Spectral gap of a quantum graph with 13 vertices and 15 wires

The wires are AC, AF, BC, BJ, CD, CE, EH, EK, FG, HM of length 1; AB, DF, DG, GL, HI of length 2. The Hamiltonian is −d²/dx², with ψ continuous and outgoing slopes that add up to zero at each vertex, so λ₁ = 0. Bound the gap λ₂. Then enclose the next levels.

Bounds are rounded outwards (lower ones down, upper ones up). Percentages and ratios come from the printed bounds.

Cutting BJ, CE, EH, EK, GL, HI or HM disconnects the graph, so rearrangement compares it only with an interval of the same length 20 (Nicaise): λ₂ ≥ π²/400 ≥ 0.0246.

From above, take ψ linear on each wire, with A = −2, B = −1, C = 0, D = −2, E = 4, F = −3, G = −4, H = 7, I = 9, J = −1, K = 4, L = −5, M = 7.

wire | ℓ | ∫ψ′² | ∫ψ | ∫ψ²
AB | 2 | 1/2 | −3 | 14/3
AC | 1 | 4 | −1 | 4/3
AF | 1 | 1 | −5/2 | 19/3
BC | 1 | 1 | −1/2 | 1/3
BJ | 1 | 0 | −1 | 1
CD | 1 | 4 | −1 | 4/3
CE | 1 | 16 | 2 | 16/3
DF | 2 | 1/2 | −5 | 38/3
DG | 2 | 2 | −6 | 56/3
EH | 1 | 9 | 11/2 | 31
EK | 1 | 0 | 4 | 16
FG | 1 | 1 | −7/2 | 37/3
GL | 2 | 1/2 | −9 | 122/3
HI | 2 | 2 | 16 | 386/3
HM | 1 | 0 | 7 | 49
all | 20 | 83/2 | 2 | 988/3

With its mean removed, λ₂ ≤ (83/2)/(988/3 − 2²/20) = 1245/9874 ≤ 0.1261.

On all such functions, ∫ψ′² − 0.123∫ψ² has the diagonal (2.336, 2.336, 3.836, 1.795, 2.877, 2.336, 1.795, 2.336, 0.418, 0.959, 0.959, 0.418, 0.959) and the off-diagonals −1.0205 for ℓ = 1 and −0.541 for ℓ = 2. Of its pivots 2.34, 2.21, 2.68, 1.41, 2.38, 1.25, 0.135, 1.36, 0.202, −4.30, 0.711, 0.389, 8.4×10⁻⁵, one is negative, so these functions' gap exceeds 0.123. The rest of a general ψ vanishes at the vertices, adds its energy without a cross term, and costs at least π²/4. By Cauchy–Schwarz, 1/λ₂ ≤ 1/0.123 + 4/π², so λ₂ ≥ 0.1171. Dividing the wires into equal elements, the same two arguments give:

length | nodes | lower | upper | width/upper | time
1 | 18 | 0.1191 | 0.1207 | 1.3% | 1 ms
1/2 | 38 | 0.11938 | 0.11975 | 0.31% | 2 ms
1/4 | 78 | 0.119435 | 0.119527 | 0.077% | 4 ms
1/8 | 158 | 0.119447 | 0.119471 | 0.020% | 10 ms

On a wire of length ℓ, a solution of energy k² is fixed by its end values, which allows an exact count. The number of levels below k² is Σ⌊kℓ/π⌋ plus the number of negative Gaussian pivots of the vertex matrix with diagonal Σ cot kℓ and off-diagonals −1/sin kℓ.

Here every kℓ is below π, so only the pivots count.

k | pivots, A to M | count
0.34561 | 6.76, 6.40, 7.75, 4.07, 6.90, 3.62, 0.398, 3.98, 0.590, −11.8, 2.07, 1.13, 0.00011 | 1
0.34562 | 6.76, 6.40, 7.75, 4.07, 6.90, 3.62, 0.398, 3.98, 0.590, −11.9, 2.07, 1.13, −2.4×10⁻⁵ | 2

The count alone gives 0.1194462 ≤ λ₂ ≤ 0.1194532, and its lower bound is 4.9 times the first one. The elements' best lower bound is sharper, so in all 0.119447 ≤ λ₂ ≤ 0.1194532.

The same count encloses the next levels, here beside Friedlander's lower bound (nπ/40)² and the levels ((n − 1)π/20)² of an interval, which are no bound in general.

n | Friedlander | interval | lower | upper
3 | 0.0555 | 0.0987 | 0.3034 | 0.3035
4 | 0.0986 | 0.222 | 0.6582 | 0.6583
5 | 0.154 | 0.395 | 0.7426 | 0.7427
6 | 0.222 | 0.617 | 1.265 | 1.266
7 | 0.302 | 0.888 | 1.316 | 1.318
8 | 0.394 | 1.21 | 1.753 | 1.754
9 | 0.499 | 1.58 | 1.831 | 1.832
10 | 0.616 | 2.00 | 2.599 | 2.600
11 | 0.746 | 2.47 | 3.595 | 3.596
12 | 0.888 | 2.99 | 3.973 | 3.974